Ground state of a quantum graph with four independent loops and three Dirichlet ends

The wires are AB, AC, AD, BD, BE, CF, CH, DE, DG, FH, GH, EO, FO, GO of length 1. On each, the Hamiltonian is −d²/dx². At an end marked O, ψ = 0. At the vertices A to H, ψ is continuous and its outgoing slopes add up to zero. Bound the lowest level λ₁.

Bounds are rounded outwards (lower ones down, upper ones up), and the tabulated energies are rounded up. Gaps come from the printed bounds.

The total length is 14, and every point has two routes to O that share no wire, so rearrangement onto an interval gives λ₁ ≥ π²/196 ≥ 0.0503.

The torsion function w solves −w″ = 1. Its vertex values, named after the vertices, obey Σ(own − neighbour's)/ℓ = Σℓ/2, summed over a vertex's wires, of lengths ℓ:

6A − 2B − 2C − 2D = 3
−2A + 6B − 2D − 2E = 3
−2A + 6C − 2F − 2H = 3
−A − B + 4D − E − G = 2
−2B − 2D + 6E = 3
−2C + 6F − 2H = 3
−2D + 6G − 2H = 3
−2C − 2F − 2G + 6H = 3

So (A, B, C, D, E, F, G, H) = (2888, 2739, 2613, 2616, 2017, 1891, 1892, 2364)/464.

wire | ℓ | w, with x from the first end | maximum | ∫w | ∫w²
AB | 1 | 361/58 + 83x/464 − x²/2 | 6.240 at x = 83/464 | 6.147 | 37.794
AC | 1 | 361/58 − 43x/464 − x²/2 | 6.224 at A | 6.011 | 36.164
AD | 1 | 361/58 − 5x/58 − x²/2 | 6.224 at A | 6.014 | 36.203
BD | 1 | 2739/464 + 109x/464 − x²/2 | 5.931 at x = 109/464 | 5.854 | 34.274
BE | 1 | 2739/464 − 245x/232 − x²/2 | 5.903 at B | 125/24 | 27.330
CF | 1 | 2613/464 − 245x/232 − x²/2 | 5.631 at C | 4.937 | 24.575
CH | 1 | 2613/464 − 17x/464 − x²/2 | 5.631 at C | 5.446 | 29.690
DE | 1 | 327/58 − 367x/464 − x²/2 | 5.638 at D | 5.076 | 25.904
DG | 1 | 327/58 − 123x/116 − x²/2 | 5.638 at D | 4.941 | 24.619
FH | 1 | 1891/464 + 705x/464 − x²/2 | 5.095 at H | 4.668 | 21.883
GH | 1 | 473/116 + 44x/29 − x²/2 | 5.095 at H | 4.670 | 21.892
EO | 1 | 2017/464 − 1785x/464 − x²/2 | 4.347 at E | 2.257 | 6.669
FO | 1 | 1891/464 − 1659x/464 − x²/2 | 4.075 at F | 2.121 | 5.884
GO | 1 | 473/116 − 415x/116 − x²/2 | 4.078 at G | 2.122 | 5.890

For a positive function, the least value of −w″/w is a lower bound (Barta), so λ₁ ≥ 1/max w ≥ 0.1602. As a trial state, w gives λ₁ ≤ ∫w/∫w² ≈ 65.47/338.8, at most 0.1933.

Grounding one more vertex (ψ = 0 there) gives a lowest level of at most λ₂. The new torsion function peaks at 2.462 for A, 3.245 for B, 3.418 for C, 2.880 for D, 3.988 for E, 4.500 for F, 73/18 for G and 3.990 for H. With A grounded it has B = 43/26, C = 103/52, D = 47/26, E = 43/26, F = 103/52, G = 25/13, H = 32/13 and peaks on CH and on FH, so Barta gives λ₂ ≥ 0.406.

With more digits, the energy of w is 65.4727/338.772 ≈ 0.193265, and its variance is 14/338.772 − 0.193265² ≈ 0.003974. Temple's bound is 0.193265 − 0.003974/(0.406 − 0.193265), so λ₁ ≥ 0.1745, above Barta's 0.1602. Each further step solves −v″ = w and replaces w by v. The table gives its energy and variance, and Temple's bound both with λ₂ ≥ 0.406 and with λ₂ ≥ 0.725, which an exact count of levels proves.

step | upper | variance | lower, with 0.406 | with 0.725 | smaller gap/upper | time so far
1 | 0.19327 | 0.003974 | 0.1745 | 0.1857 | 3.9% | <1 ms
2 | 0.192338 | 1.732×10⁻⁵ | 0.192256 | 0.192305 | 0.017% | 3 ms
3 | 0.19231872 | 6.6×10⁻⁷ | 0.1923156 | 0.1923174 | 0.00069% | 4 ms
4 | 0.1923176492 | 4.18×10⁻⁸ | 0.192317453 | 0.192317570 | 4.1×10⁻⁵% | 6 ms